From DQ towards DQG, one inequality at a time: CH₃SH⁺ with C–S at 2.6 Å, (5e, 4o)

The model geometry is Cs, with these bond lengths in Å: C–S 1.78; C–H1 1.09; C–H2, C–H3 1.10; S–H4 1.36. Angles: H1–C–S 108°, H2–C–S 109°, H4–S–C 99°. Dihedrals: H2–C–S–H4 59°, H1–C–S–H4 180°. From there C–S is set to 2.6 Å, the pieces moving rigidly. H is the Coulomb Hamiltonian of 5 electrons in the 4 natural orbitals of a ²A″ CASSCF/cc-pVDZ solution, with 10 inner orbitals (8 a′, 2 a″) kept full. This finite model is defined by its integrals in double precision, and its lower bounds say nothing about the continuum.

Orbitals (Cs labels; main atomic weights):
1 (a′): σ(C–H); C 2s 46%, H2/H3 1s 23%, S 3s 15%
2 (a′): σ(C–S); S 3p 72%, C 2p 24%
3 (a″): S 3p
4 (a′): σ*(C–S); C 2p 60%, S 3p 25%

The determinant Φ with occupations |2210⟩ and unpaired spins up lies at −437.3437 hartree. E is H's lowest doublet eigenvalue, in millihartree (mEh) from there, and −E will be called the correlation energy. Starting from the DQ lower bound, how much does each short violated inequality of type G buy?

Energy bounds are rounded outwards (lower ones down, upper ones up). The gaps and percentages that follow come from the printed numbers, and are rounded up where marked ≤.

⟨H⟩ is linear in the one- and two-electron density matrices (the moments), so its minimum under conditions that every state obeys is a lower bound, here certified in interval arithmetic. The minimizing moments are called the optimum. With annihilators a, occupations n = a†a and their total N, ⟨B†B⟩ ≥ 0 for any linear combination B of monomials aa (D), a†a† (Q) or a†a (G). With S_z = S = 1/2, the sum rules are ⟨X(N↑ − 3)⟩ = ⟨X(N↓ − 2)⟩ = ⟨XS₊⟩ = 0 for X = 1 or a†a.

Full CI (9 ²A″ functions) gives a state Ψ with the leading weights |2210⟩ 0.940, |2012⟩ 0.045, |2111⟩ 0.014, |0212⟩ 0.00085 and occupations 1.998, 1.896, 1.000, 0.106. Ψ proves E ≤ −31.3633 and is numerically exact, so a lower bound's gap to that is its own slack. DQ gives E ≥ −31.971, a gap of 1.9% of the correlation energy, and DQG gives E ≥ −31.3634 (≤ 0.00032%, in 0.03 s). Each step below finds a few monomials that expose a violation in the last optimum, imposes the condition on all their combinations (a small block of its matrix), and minimizes again. Progress is given as a share of the way from DQ to DQG. Moments are uncertified, and those of the DQ optimum include the occupations 1.996, 1.894, 1.003, 0.107.

Step 1. The optimum violates G on orbitals 2 [σ(C–S)] and 4 [σ*(C–S)]. Take B₁ = a†₄↑a₂↓ and B₂ = a†₄↑a₄↓.
rounded mean of | Ψ | DQ
B₁†B₁ = n₂↓(1−n₄↑) = n₂↓ − n₂↓n₄↑ | 0.9403 | 0.9379
B₂†B₂ = (1−n₄↑)n₄↓ = n₄↓ − n₄↑n₄↓ | 0.0023 | 0.0014
B₁†B₂ = (1 − n₄↑)a†₂↓a₄↓ | 0.0464 | 0.0488
In the last column the cross term's size exceeds the Cauchy–Schwarz limit √(0.9379×0.0014) = 0.0362. For B = B₁ − 14B₂, ⟨B†B⟩ = 0.9379 + 196×0.0014 − 28×0.0488 = −0.1541, against 0.0919 in Ψ. Then E ≥ −31.828, up by 0.143, and 24% of the way.

Step 2. The optimum violates G on orbitals 1 [σ(C–H)], 2 [σ(C–S)], 3 [S 3p] and 4 [σ*(C–S)]. Take B₁ = a†₂↑a₃↑, B₂ = a†₄↓a₃↓ and B₃ = a†₁↓a₃↓.
rounded mean of | Ψ | after step 1
B₁†B₁ = (1−n₂↑)n₃↑ = n₃↑ − n₂↑n₃↑ | 0.0473 | 0.0475
B₂†B₂ = n₃↓(1−n₄↓) = n₃↓ − n₃↓n₄↓ | 0.0093 | 0.0106
B₃†B₃ = (1−n₁↓)n₃↓ = n₃↓ − n₁↓n₃↓ | 0.0001 | 0.0018
B₁†B₂ = a†₃↑a₂↑a†₄↓a₃↓ = a†₃↑a†₄↓a₃↓a₂↑ | 0.0203 | 0.0209
B₁†B₃ = a†₃↑a₂↑a†₁↓a₃↓ = −a†₁↓a†₃↑a₃↓a₂↑ | 0.0004 | 0.0012
B₂†B₃ = −n₃↓a†₁↓a₄↓ | 0.0000 | 0.0038
For B = B₁ − 2B₂ + 2B₃, the last column gives ⟨B†B⟩ = 0.0475 + 4×0.0106 + 4×0.0018 − 4×0.0209 + 4×0.0012 − 8×0.0038 = −0.0121, against 0.0053 in Ψ. Then E ≥ −31.795, up by 0.033, and 29% of the way.

Step 3. The optimum violates G on orbitals 1 [σ(C–H)], 3 [S 3p] and 4 [σ*(C–S)]. Take B₁ = a†₄↑a₃↓ and B₂ = a†₁↑a₃↓.
rounded mean of | Ψ | after step 2
B₁†B₁ = n₃↓(1−n₄↑) = n₃↓ − n₃↓n₄↑ | 0.0000 | 0.0008
B₂†B₂ = (1−n₁↑)n₃↓ = n₃↓ − n₁↑n₃↓ | 0.0000 | 0.0005
B₁†B₂ = −n₃↓a†₁↑a₄↑ | 0.0000 | 0.0016
In the last column the cross term's size exceeds the Cauchy–Schwarz limit √(0.0008×0.0005) = 0.0006. For B = B₁ − B₂, ⟨B†B⟩ = 0.0008 + 0.0005 − 2×0.0016 = −0.0019, against 0.0000 in Ψ. Then E ≥ −31.790, up by 0.005, and 30% of the way.

Step 4. The optimum violates G on orbitals 2 [σ(C–S)] and 4 [σ*(C–S)]. Take B₁ = a†₄↑a₂↓ and B₂ = a†₂↑a₂↓.
rounded mean of | Ψ | after step 3
B₁†B₁ = n₂↓(1−n₄↑) = n₂↓ − n₂↓n₄↑ | 0.9403 | 0.9384
B₂†B₂ = (1−n₂↑)n₂↓ = n₂↓ − n₂↑n₂↓ | 0.0023 | 0.0018
B₁†B₂ = −n₂↓a†₂↑a₄↑ | 0.0464 | 0.0482
In the last column the cross term's size exceeds the Cauchy–Schwarz limit √(0.9384×0.0018) = 0.0411. For B = B₁ − 15B₂, ⟨B†B⟩ = 0.9384 + 225×0.0018 − 30×0.0482 = −0.1026, against 0.0658 in Ψ. Then E ≥ −31.755, up by 0.035, and 36% of the way.

Step 5. The optimum violates G on orbitals 1 [σ(C–H)] and 2 [σ(C–S)]. Take B₁ = a†₂↑a₁↑ and B₂ = a†₁↓a₂↓.
rounded mean of | Ψ | after step 4
B₁†B₁ = n₁↑(1−n₂↑) = n₁↑ − n₁↑n₂↑ | 0.04729 | 0.04744
B₂†B₂ = (1−n₁↓)n₂↓ = n₂↓ − n₁↓n₂↓ | 0.00100 | 0.00078
B₁†B₂ = a†₁↑a₂↑a†₁↓a₂↓ = a†₁↑a†₁↓a₂↓a₂↑ | 0.00619 | 0.00731
In the last column the cross term's size exceeds the Cauchy–Schwarz limit √(0.04744×0.00078) = 0.00608. For B = B₁ − 5B₂, ⟨B†B⟩ = 0.04744 + 25×0.00078 − 10×0.00731 = −0.00616, against 0.01039 in Ψ. Then E ≥ −31.749, up by 0.006, and 37% of the way.

Step 6. The optimum violates G on orbitals 1 [σ(C–H)] and 4 [σ*(C–S)]. Take B₁ = a†₄↑a₁↓ and B₂ = a†₁↑a₄↓.
rounded mean of | Ψ | after step 5
B₁†B₁ = n₁↓(1−n₄↑) = n₁↓ − n₁↓n₄↑ | 0.94252 | 0.94127
B₂†B₂ = (1−n₁↑)n₄↓ = n₄↓ − n₁↑n₄↓ | 0.00086 | 0.00086
B₁†B₂ = a†₁↓a₄↑a†₁↑a₄↓ = −a†₁↑a†₁↓a₄↓a₄↑ | 0.02831 | 0.03316
In the last column the cross term's size exceeds the Cauchy–Schwarz limit √(0.94127×0.00086) = 0.02845. For B = B₁ − 22B₂, ⟨B†B⟩ = 0.94127 + 484×0.00086 − 44×0.03316 = −0.10153, against 0.11312 in Ψ. Then E ≥ −31.676, up by 0.073, and 49% of the way.

Step 7. The optimum violates G on orbitals 1 [σ(C–H)], 2 [σ(C–S)], 3 [S 3p] and 4 [σ*(C–S)]. Take B₁ = a†₄↑a₃↑, B₂ = a†₂↓a₃↓ and B₃ = a†₁↓a₃↓.
rounded mean of | Ψ | after step 6
B₁†B₁ = n₃↑(1−n₄↑) = n₃↑ − n₃↑n₄↑ | 0.9425 | 0.9414
B₂†B₂ = (1−n₂↓)n₃↓ = n₃↓ − n₂↓n₃↓ | 0.0092 | 0.0103
B₃†B₃ = (1−n₁↓)n₃↓ = n₃↓ − n₁↓n₃↓ | 0.0001 | 0.0010
B₁†B₂ = a†₃↑a₄↑a†₂↓a₃↓ = a†₂↓a†₃↑a₄↑a₃↓ | 0.0928 | 0.0952
B₁†B₃ = a†₃↑a₄↑a†₁↓a₃↓ = a†₁↓a†₃↑a₄↑a₃↓ | 0.0100 | 0.0205
B₂†B₃ = −n₃↓a†₁↓a₂↓ | 0.0010 | 0.0006
For B = B₁ − 7B₂ − 7B₃, the last column gives ⟨B†B⟩ = 0.9414 + 49×0.0103 + 49×0.0010 − 14×0.0952 − 14×0.0205 + 98×0.0006 = −0.0659, against 0.0570 in Ψ. Then E ≥ −31.666, up by 0.010, and 50% of the way.

Step 8. The optimum violates G on orbitals 1 [σ(C–H)], 2 [σ(C–S)] and 3 [S 3p]. Take B₁ = a†₂↑a₃↓ and B₂ = a†₁↑a₃↓.
rounded mean of | Ψ | after step 7
B₁†B₁ = (1−n₂↑)n₃↓ = n₃↓ − n₂↑n₃↓ | 0.0000 | 0.0002
B₂†B₂ = (1−n₁↑)n₃↓ = n₃↓ − n₁↑n₃↓ | 0.0000 | 0.0001
B₁†B₂ = −n₃↓a†₁↑a₂↑ | 0.0000 | −0.0006
In the last column the cross term's size exceeds the Cauchy–Schwarz limit √(0.0002×0.0001) = 0.0001. For B = B₁ + B₂, ⟨B†B⟩ = 0.0002 + 0.0001 − 2×0.0006 = −0.0009, against 0.0000 in Ψ. Then E ≥ −31.651, up by 0.015, and 53% of the way.

Step 9. The optimum violates G on orbitals 1 [σ(C–H)], 2 [σ(C–S)] and 4 [σ*(C–S)]. Take B₁ = a†₂↑a₁↑, B₂ = a†₁↓a₄↓ and B₃ = a†₁↓a₂↓.
rounded mean of | Ψ | after step 8
B₁†B₁ = n₁↑(1−n₂↑) = n₁↑ − n₁↑n₂↑ | 0.04729 | 0.04733
B₂†B₂ = (1−n₁↓)n₄↓ = n₄↓ − n₁↓n₄↓ | 0.00089 | 0.00123
B₃†B₃ = (1−n₁↓)n₂↓ = n₂↓ − n₁↓n₂↓ | 0.00100 | 0.00099
B₁†B₂ = a†₁↑a₂↑a†₁↓a₄↓ = a†₁↑a†₁↓a₄↓a₂↑ | −0.00140 | −0.00158
B₁†B₃ = a†₁↑a₂↑a†₁↓a₂↓ = a†₁↑a†₁↓a₂↓a₂↑ | 0.00619 | 0.00684
B₂†B₃ = (1 − n₁↓)a†₄↓a₂↓ | 0.00000 | 0.00059
For B = B₁ + 3B₂ − 5B₃, the last column gives ⟨B†B⟩ = 0.04733 + 9×0.00123 + 25×0.00099 − 6×0.00158 − 10×0.00684 − 30×0.00059 = −0.01243, against 0.01000 in Ψ. Then E ≥ −31.635, up by 0.016, and 55% of the way.

Step 10. The optimum violates G on orbitals 1 [σ(C–H)], 2 [σ(C–S)] and 3 [S 3p]. Take B₁ = a†₃↑a₁↓ and B₂ = a†₃↑a₂↓.
rounded mean of | Ψ | after step 9
B₁†B₁ = n₁↓(1−n₃↑) = n₁↓ − n₁↓n₃↑ | 0.00917 | 0.00950
B₂†B₂ = n₂↓(1−n₃↑) = n₂↓ − n₂↓n₃↑ | 0.00011 | 0.00020
B₁†B₂ = (1 − n₃↑)a†₁↓a₂↓ | −0.00099 | −0.00197
In the last column the cross term's size exceeds the Cauchy–Schwarz limit √(0.00950×0.00020) = 0.00138. For B = B₁ + 4B₂, ⟨B†B⟩ = 0.00950 + 16×0.00020 − 8×0.00197 = −0.00306, against 0.00301 in Ψ. Then E ≥ −31.618, up by 0.017, and 58% of the way.

Some later steps, taken in the same way:
step | type | the block's lowest eigenvalue | E ≥ | of the way | gap over −E
15 | G | −0.00013 | −31.538 | 71% | 0.56%
20 | G | −0.000087 | −31.447 | 86% | 0.27%
30 | G | −0.000002 | −31.426 | 90% | 0.20%
31 | G | −0.000002 | −31.425 | 90% | 0.20%

At step 10, withdrawing the block of step 1, 2, 3, 4, 5, 6, 7, 8, 9 or 10 would cost 0.177, 0.041, 0.003, 0.072, under 0.001, 0.101, 0.021, 0.009, 0.015 or 0.017 mEh. After step 31 the search finds nothing more to add. After step 31, the whole matrix still has an eigenvalue of −0.00088 in G.